Thermal correlation of the spin-½ XXZ model on the pyrochlore lattice at T = 25

The infinite pyrochlore lattice has sites A, B, C and D in each cell (x,y,z). The bonds are A–B, A–B(−1,0,0), A–C, A–C(0,−1,0), A–D, A–D(0,0,−1), B–C, B–C(1,−1,0), B–D, B–D(1,0,−1), C–D, C–D(0,1,−1) and their translates, where a bare letter means cell 0. Each site has Pauli matrices X, Y, Z, and H is the sum of XᵢXⱼ + YᵢYⱼ + 4 ZᵢZⱼ over bonds. Bound ⟨Z₁Z₂⟩, where spin 1 is on A and spin 2 is on B, in any equilibrium state at temperature T = 25 that has all of H's symmetries.

Bounds are rounded outwards (lower ones down, upper ones up), unless marked "about". Gaps come from the printed numbers.

In equilibrium no local operator a can lower the free energy, which gives the energy–entropy balance ⟨a†[H,a]⟩/T ≥ ⟨a†a⟩ ln(⟨a†a⟩/⟨aa†⟩). The right side is convex, and so at least its tangent (1 + t)⟨a†a⟩ − c⟨aa†⟩ whenever c ≥ eᵗ.

Number the nearby sites 3 = B(−1,0,0), 4 = C, 5 = C(0,−1,0), 6 = D, 7 = D(0,0,−1), 8 = A(1,0,0), 9 = C(1,−1,0), 10 = D(1,0,−1). Then [H, X₁] = −2iZ₁Y₂ + 8iY₁Z₂ − 2iZ₁Y₃ + 8iY₁Z₃ − 2iZ₁Y₄ + 8iY₁Z₄ − 2iZ₁Y₅ + 8iY₁Z₅ − 2iZ₁Y₆ + 8iY₁Z₆ − 2iZ₁Y₇ + 8iY₁Z₇ and [H, Z₁] = −2iY₁X₂ + 2iX₁Y₂ − 2iY₁X₃ + 2iX₁Y₃ − 2iY₁X₄ + 2iX₁Y₄ − 2iY₁X₅ + 2iX₁Y₅ − 2iY₁X₆ + 2iX₁Y₆ − 2iY₁X₇ + 2iX₁Y₇, and so on. Symmetry, with complex conjugation, reduces the averages needed below to m₁ = ⟨Z₁Z₂⟩, m₂ = ⟨X₁X₂⟩, m₃ = ⟨Z₂Z₃⟩ and m₄ = ⟨Z₂Z₅⟩. Each inequality is scaled to whole numbers.

For a lower bound:
The positive operator (1 + Z₂Z₄)(1 + Z₁Z₄) gives 1 + 3m₁ ≥ 0.
So m₁ ≥ −1/3.

For an upper bound:
a = X₁X₂ + Y₁Y₂ has ⟨a†a⟩ = 2 − 2m₁, ⟨aa†⟩ = 2 − 2m₁ and ⟨a†[H,a]⟩ = −96m₁ − 40m₂ + 32m₃ + 64m₄, and with t = 0, c = 1 gives −12m₁ − 5m₂ + 4m₃ + 8m₄ ≥ 0.
a = X₂ + X₁ − iY₁Z₂ − iZ₁Y₂ has ⟨a†a⟩ = 4 + 4m₁, ⟨aa†⟩ = 4 − 4m₁ + 8m₂ and ⟨a†[H,a]⟩ = −24 − 248m₁ − 80m₂ − 32m₃ − 64m₄, and with t = 0, c = 1 gives −3 − 56m₁ + 15m₂ − 4m₃ − 8m₄ ≥ 0.
a = X₂ − X₁ + iY₁Z₂ − iZ₁Y₂ has ⟨a†a⟩ = 4 + 4m₁, ⟨aa†⟩ = 4 − 4m₁ − 8m₂ and ⟨a†[H,a]⟩ = −40 − 264m₁ − 80m₂ − 32m₃ − 64m₄, and with t = −1/8, c = 23/26 gives −1015 − 11439m₁ − 6680m₂ − 832m₃ − 1664m₄ ≥ 0.
Added with weights 897, 707, 1, these make −3136 − 61795m₁ − 560m₂ − 72m₃ − 144m₄ ≥ 0. As no m exceeds 1 in size, m₁ ≤ −472/12359, about −0.038.

Imposing this for every a on k connected sites, at 12 equally spaced t up to ±1.1, with stationarity and positive density matrices on k + 1 sites, is a semidefinite program. Gaps are relative to the size of a 14-site cluster's uncertified −0.12.
k | shapes of k sites | unknown averages | m₁ ≥ | m₁ ≤ | gap | time
1 | 1 | 2 | −1.000 | 0.114 | 928% | 0.08 s
2 | 1 | 6 | −0.334 | −0.049 | 238% | 0.1 s
3 | 3 | 75 | −0.213 | −0.065 | 123% | 2 s

At k = 3, the range is [−0.334, 1.000] without the balance inequalities, [−0.334, −0.065] with only the negative t, [−0.213, −0.061] with only the positive t, and [−0.223, −0.063] with four t up to ±0.9. Leaving out stationarity changes neither end by as much as 0.001. At other temperatures, with the t spaced to suit, it is [−0.045, −0.030] at T = 100, [−0.100, −0.048] at T = 50, [−0.324, −0.072] at T = 25/2 and [−0.334, −0.065] at T = 25/4.